Spin conditions in density-matrix bounds: BeBH₂ with Be–B at 2.1 Å, (3e, 6o)

The model geometry is planar C2v, with these bond lengths in Å: Be–B 1.79; each B–H 1.21. Angle: H1–B–H2 127°. From there Be–B is set to 2.1 Å, the pieces moving rigidly. H is the Coulomb Hamiltonian of 3 electrons in the 6 natural orbitals of a ²A₁ CASSCF/cc-pVDZ solution, with 4 inner orbitals (3 a₁, 1 b₂) kept full. This finite model is defined by its integrals in double precision, and its lower bounds say nothing about the continuum.

Orbitals (C2v labels; main atomic weights):
1 (a₁): σ(Be–B); B 2p 43%, Be 2s 36%
2 (a₁): on Be; Be 2s 52%, Be 2p 32%
3 (b₁): π(Be–B); Be 2p 55%, B 2p 34%, non-valence 11%
4 (a₁): σ*(Be–B); Be 2p 59%, B 2p 14%
5 (b₂): σ*(B–H); Be 2p 40%, B 2p 15%, non-valence 30%
6 (b₁): π*(Be–B); Be 2p 43%, B 2p 29%, non-valence 28%

The determinant Φ with occupations |210000⟩ and unpaired spins up lies at −40.3744 hartree. E is H's lowest doublet eigenvalue, in millihartree (mEh) from there, and −E will be called the correlation energy. How much does each way of imposing the spin tighten the lower bound, and can the bounds order the doublet and the quartet of this H?

Energy bounds are rounded outwards (lower ones down, upper ones up). The gaps and percentages that follow come from the printed numbers, and are rounded up where marked ≤.

⟨H⟩ is linear in the one- and two-electron density matrices (the moments), so its minimum under conditions that every state obeys is a lower bound, here certified in interval arithmetic. The minimizing moments are called the optimum. With annihilators a, occupations n = a†a and their total N, ⟨B†B⟩ ≥ 0 for any linear combination B of monomials aa (D), a†a† (Q) or a†a (G). For aaa (T1) or a†aa (T2), the three-electron terms cancel in ⟨B†B + BB†⟩ ≥ 0. T2′ is ⟨B†B + CC†⟩ ≥ 0, where C is of type a†aa and B adds single annihilators to it.

Full CI (23 ²A₁ functions) gives a state Ψ with the leading weights |210000⟩ 0.958, |012000⟩ 0.013, |101001⟩ 0.0066, |010200⟩ 0.0063, |010020⟩ 0.0055, |110100⟩ 0.0043 and occupations 1.930, 0.993, 0.036, 0.022, 0.011, 0.009. Ψ proves E ≤ −31.989 and is numerically exact, so a lower bound's gap to that is its own slack. The lowest quartet (⁴B₁, led by |111000⟩ 0.939, |110001⟩ 0.034) is at most 116.172.

With only ⟨X(N − 3)⟩ = 0, for X = 1 or a†a, every spin is admitted. ⟨X(S_z − 1/2)⟩ = 0 admits every S ≥ 1/2. ⟨S²⟩ = 3/4 can also be put on spin-averaged moments. One can also fix ⟨S²⟩ together with any S_z of the doublet. In the top component, S_z = 1/2, which is Ψ's and has 2 ↑ and 1 ↓ electrons, ⟨S₋S₊⟩ = 3/4 − 1/2×3/2 = 0, so ⟨XS₊⟩ = 0 as well.

Lower bounds on E, with gaps over the correlation energy:
imposed | moments | DQG | DQG+T1 | DQG+T1+T2′ | seconds | ⟨S²⟩ at DQG
no spin | 135 | −34.89 (9.1%) | −34.28 (7.2%) | −32.009 (0.063%) | 0.04/0.07/0.3 | 0.74
S², averaged | 135 | −34.84 (8.9%) | −34.12 (6.7%) | −32.009 (0.063%) | 0.04/0.07/0.3 | 0.75
S_z = 1/2 alone | 314 | −32.122 (0.42%) | −32.107 (0.37%) | −31.990 (≤ 0.0032%) | 0.1/0.2/0.7 | 0.75
S², S_z = 1/2, S₊ | 314 | −32.117 (0.40%) | −32.104 (0.36%) | −31.990 (≤ 0.0032%) | 0.1/0.2/0.7 | 0.75

The top component closes 96% of the averaged DQG gap. In a true doublet, the projection theorem gives that component's n↑, n↓ = n/2 ± 2/3 ⟨s·S⟩ for an orbital with occupation n and spin s. At the DQG optima (uncertified):
orbital | n↑, n↓ in Ψ | top component | averaged n | averaged ⟨s·S⟩ | implied n↑, n↓
1 | 0.970, 0.959 | 0.970, 0.959 | 1.922 | −0.001 | 0.960, 0.962
2 | 0.988, 0.005 | 0.987, 0.005 | 0.982 | 0.739 | 0.984, −0.002
3 | 0.017, 0.019 | 0.018, 0.019 | 0.047 | 0.006 | 0.028, 0.020
4 | 0.013, 0.008 | 0.013, 0.008 | 0.023 | 0.002 | 0.013, 0.010
5 | 0.006, 0.006 | 0.006, 0.006 | 0.013 | 0.002 | 0.008, 0.005
6 | 0.006, 0.003 | 0.007, 0.003 | 0.012 | 0.001 | 0.007, 0.005
No doublet has n₂↓ = −0.002.

Even in the top component, the DQG optimum violates T2, for example on orbitals 1 [σ(Be–B)], 2 [on Be] and 4 [σ*(Be–B)]. Take B₁ = a†₁↓a₄↑a₂↑, B₂ = a†₂↓a₄↑a₂↑ and B₃ = a†₄↓a₄↑a₂↑ (braces are anticommutators).
rounded mean of | Ψ | DQG
{B₁†, B₁} = (1−n₁↓)n₂↑n₄↑ + n₁↓(1−n₂↑)(1−n₄↑) = n₁↓ − n₁↓n₂↑ − n₁↓n₄↑ + n₂↑n₄↑ | 0.00871 | 0.00840
{B₂†, B₂} = n₂↑(1−n₂↓)n₄↑ + (1−n₂↑)n₂↓(1−n₄↑) | 0.00701 | 0.00658
{B₃†, B₃} = n₂↑n₄↑(1−n₄↓) + (1−n₂↑)(1−n₄↑)n₄↓ | 0.00251 | 0.00213
{B₁†, B₂} = −[n₂↑n₄↑ − (1−n₂↑)(1−n₄↑)]a†₂↓a₁↓ = (1 − n₂↑ − n₄↑)a†₂↓a₁↓ | −0.00116 | −0.00112
{B₁†, B₃} = −[n₂↑n₄↑ − (1−n₂↑)(1−n₄↑)]a†₄↓a₁↓ = (1 − n₂↑ − n₄↑)a†₄↓a₁↓ | −0.00213 | −0.00231
{B₂†, B₃} = −[n₂↑n₄↑ − (1−n₂↑)(1−n₄↑)]a†₄↓a₂↓ = (1 − n₂↑ − n₄↑)a†₄↓a₂↓ | −0.00340 | −0.00336
For B = B₁ + 2B₂ + 3B₃, the last column gives ⟨B†B + BB†⟩ = 0.00840 + 4×0.00658 + 9×0.00213 − 4×0.00112 − 6×0.00231 − 12×0.00336 = −0.00477, against 0.00112 in Ψ. Alone, this 3×3 block gives E ≥ −32.109, closing 6.3% of the gap.

With averaged moments, the DQG optimum violates T1, for example on orbitals 1 [σ(Be–B)], 2 [on Be], 3 [π(Be–B)], 4 [σ*(Be–B)] and 5 [σ*(B–H)]. Take B₁ = a₅↓a₅↑a₃↑, B₂ = a₄↓a₄↑a₃↑, B₃ = a₃↑a₁↓a₁↑ and B₄ = a₃↑a₂↓a₂↑.
rounded mean of | averaged Ψ | DQG
{B₁†, B₁} = n₃↑n₅↑n₅↓ + (1−n₃↑)(1−n₅↑)(1−n₅↓) = 1 − n₃↑ − n₅↑ − n₅↓ + n₃↑n₅↑ + n₃↑n₅↓ + n₅↑n₅↓ | 0.9764 | 0.9710
{B₂†, B₂} = n₃↑n₄↑n₄↓ + (1−n₃↑)(1−n₄↑)(1−n₄↓) | 0.9681 | 0.9633
{B₃†, B₃} = n₁↑n₁↓n₃↑ + (1−n₁↑)(1−n₁↓)(1−n₃↑) | 0.0146 | 0.0179
{B₄†, B₄} = n₂↑n₂↓n₃↑ + (1−n₂↑)(1−n₂↓)(1−n₃↑) | 0.0050 | 0.0103
{B₁†, B₂} = [n₃↑ + (1−n₃↑)]a†₅↑a†₅↓a₄↓a₄↑ = a†₅↑a†₅↓a₄↓a₄↑ | 0.0062 | 0.0070
{B₁†, B₃} = [n₃↑ + (1−n₃↑)]a†₅↑a†₅↓a₁↓a₁↑ = a†₅↑a†₅↓a₁↓a₁↑ | −0.0726 | −0.0790
{B₁†, B₄} = [n₃↑ + (1−n₃↑)]a†₅↑a†₅↓a₂↓a₂↑ = a†₅↑a†₅↓a₂↓a₂↑ | −0.0001 | 0.0007
{B₂†, B₃} = [n₃↑ + (1−n₃↑)]a†₄↑a†₄↓a₁↓a₁↑ = a†₄↑a†₄↓a₁↓a₁↑ | −0.0779 | −0.0834
{B₂†, B₄} = [n₃↑ + (1−n₃↑)]a†₄↑a†₄↓a₂↓a₂↑ = a†₄↑a†₄↓a₂↓a₂↑ | −0.0002 | 0.0011
{B₃†, B₄} = [n₃↑ + (1−n₃↑)]a†₁↑a†₁↓a₂↓a₂↑ = a†₁↑a†₁↓a₂↓a₂↑ | −0.0003 | −0.0080
For B = B₁ + B₂ + 10B₃ + 7B₄, the last column gives ⟨B†B + BB†⟩ = 0.9710 + 0.9633 + 100×0.0179 + 49×0.0103 + 2×0.0070 − 20×0.0790 + 14×0.0007 − 20×0.0834 + 14×0.0011 − 140×0.0080 = −0.0998, against 0.6057 in the averaged Ψ.

With averaged moments, the DQG optimum violates T2, for example on orbitals 2 [on Be] and 3 [π(Be–B)]. Take B₁ = n₃↑a₂↑, B₂ = n₃↓a₂↑ and B₃ = a†₃↓a₃↑a₂↓.
rounded mean of | averaged Ψ | DQG
{B₁†, B₁} = n₂↑n₃↑ + (1−n₂↑)n₃↑ = n₃↑ | 0.0180 | 0.0236
{B₂†, B₂} = n₂↑n₃↓ + (1−n₂↑)n₃↓ | 0.0180 | 0.0236
{B₃†, B₃} = n₂↓n₃↑(1−n₃↓) + (1−n₂↓)(1−n₃↑)n₃↓ | 0.0037 | −0.0001
{B₁†, B₂} = n₂↑n₃↑n₃↓ + (1−n₂↑)n₃↑n₃↓ = n₃↑n₃↓ | 0.0143 | 0.0188
{B₁†, B₃} = a†₃↓a₃↑a₂↓a†₂↑a†₃↑a₃↑ = −a†₂↑a†₃↓a₃↑a₂↓ | 0.0000 | −0.0048
{B₂†, B₃} = a†₂↑a†₃↓a₃↓a†₃↓a₃↑a₂↓ = a†₂↑a†₃↓a₃↑a₂↓ | 0.0000 | 0.0048
The last column's −0.0001 for B₃ is already impossible, and the cross terms make it worse. For B = B₁ − B₂ + 2B₃, ⟨B†B + BB†⟩ = 0.0236 + 0.0236 − 4×0.0001 − 2×0.0188 − 4×0.0048 − 4×0.0048 = −0.0292, against 0.0222 in the averaged Ψ.

The quartet is bounded with averaged moments and ⟨S²⟩ = 15/4. With the top component's bounds and the two trial energies, that encloses its height above the doublet.
conditions | quartet ≥ | at least | at most
DQG | 116.171 | 116.171 − (−31.989) = 148.160 | 116.172 − (−32.117) = 148.289
DQG+T1 | 116.171 | 116.171 − (−31.989) = 148.160 | 116.172 − (−32.104) = 148.276
DQG+T1+T2′ | 116.171 | 116.171 − (−31.989) = 148.160 | 116.172 − (−31.990) = 148.162
DQG proves that the doublet is the lower of the two in these orbitals, and the last rung pins the splitting to a width of 0.002, or 0.0013% of the trial energies' difference.